Delsarte–Yudin bounds for 136 axes on ℝP⁷ with the Coulomb repulsion 1/r

N = 136 undirected axes in ℝ⁸ act as classical particles. Two at an angle θ have the distance r = sin θ. The energy E sums 1/r over all 9180 pairs, and E₀ is its minimum.

Bounds are rounded outwards (lower ones down, upper ones up). Gaps come from the printed bounds, and shares of the gap are rounded so that they add up.

With t = cos²θ, a pair has f(t) = 1/(1 − t)^(1/2). The zonal polynomials of ℝP⁷ are P₁ = (8t − 1)/7, P₂ = (40t² − 20t + 1)/21, P₃ = (896t³ − 840t² + 180t − 5)/231, P₄ = (3840t⁴ − 5376t³ + 2240t² − 280t + 5)/429, … By the addition theorem, each structure factor S_k = 1 + (1/68) Σ_pairs P_k(t) is a sum of squares. For h = Σ c_k P_k,
E = 9248 c₀ − 68 h(1) + Σ_pairs (f − h) + 68 Σ_(k≥1) c_k S_k,
so E₀ ≥ 9248 c₀ − 68 h(1) if h ≤ f and c₁, c₂, … ≥ 0.

Where should h touch f? The uniform moments are ⟨t^j⟩ = 1/8, 3/80, 1/64, 1/128, … If S₁ to S_m vanished, a particle's 135 partners would have Σ t^j = 136⟨t^j⟩ − 1 = 16, 41/10, 9/8, 1/16, … up to j = m. Rule m, the Gauss or Radau quadrature for these sums, puts w partners at each root t of a polynomial. As f's derivatives are nonnegative, its Hermite interpolant there is an h ≤ f. Each has c_k ≥ 0, and proves E₀ ≥ 68 Σ w f. The last column is the rule's own 1 + Σ w P_(m+1)(t), which no real configuration can make negative. All entries are calculated from the unrounded t and w.
m | polynomial | t (w) | f(t) | lower bound | S_(m+1)
1 | 135t − 16 | 0.119 (135) | 1.065 | 9777.6 | −4.2
2 | t(160t − 41) | 0 (72.56), 0.256 (62.44) | 1.000, 1.160 | 9857.39 | −0.29
3 | 500t² − 145t + 2 | 0.015 (81.2), 0.275 (53.8) | 1.007, 1.175 | 9860.13 | 2.2
At m = 4, the rule has a root outside (0, 1). Rule 3 has S₅ = 0.54, S₆ = 0.80, S₇ = 1.4, S₈ = 0.77, S₉ = 1.0, and nothing negative up to k = 16, so by duality those degrees add nothing.

For an explicit h of degree 3, round the nodes to 0.01, 0.01, 0.28, 0.28 (doubled where h is tangent). Calculated unrounded and shown to 6 decimals, f's divided differences are
order 0: 1.005038, 1.005038, 1.178511, 1.178511
order 1: 0.507595, 0.642494, 0.818411
order 2: 0.499628, 0.651542
order 3: 0.562643
h = 1.005038 + 0.507595(t − 0.01) + 0.499628(t − 0.01)² + 0.562643(t − 0.01)²(t − 0.28)
= 0.999996 + 0.500809t + 0.330835t² + 0.562643t³
= 1.083795 + 0.714818 P₁ + 0.450614 P₂ + 0.145056 P₃.
Here f − h = (t − 0.01)²(t − 0.28)² f⁽⁴⁾(ξ)/24 ≥ 0, h(1) = 2.39428 and E₀ ≥ 9860.1.

The best of 347 numerical descents has, numerically, 47 kinds of site, with t from 0 to 0.436. Its verified energy gives 9860.13 ≤ E₀ ≤ 9861.80. Random positions average 9974.0, so the correlation energy (the amount that the upper bound saves) is 112.2. Relative to the correlation energy, the gap is 75% at degree 1, 3.9% at 2 and 1.5% at 3.

Of the remaining gap of 1.67, Σ (f − h) supplies 33.7% (all shares are uncertified, and from unrounded values). Here the trial's pairs are assigned to the relaxed optimum's nearest shell in t:
r | partners, relaxed | partners, trial | share of gap
0.851 | 53.8 | 54.01 | 27.1%
0.993 | 81.2 | 80.99 | 6.6%
The S_k supply 66.3%. Forbidding P_k at degree 3 adds the last column to the relative gap. A 0 means zero within the solvers' tolerance.
k | c_k | relaxed S_k | trial S_k | share of gap | loss
1 | 0.714 | 0 | 0.00014 | 0.4% | 522%
2 | 0.449 | 0 | 0.012 | 21.2% | 73%
3 | 0.145 | 0 | 0.076 | 44.7% | 2.4%

No slack term can exceed the gap, so a ground state has every r ≥ 0.25 (by interval bounds on the last f − h; the trial's least is 0.751) and S₁ ≤ 1.67/(68c₁) ≤ 0.035.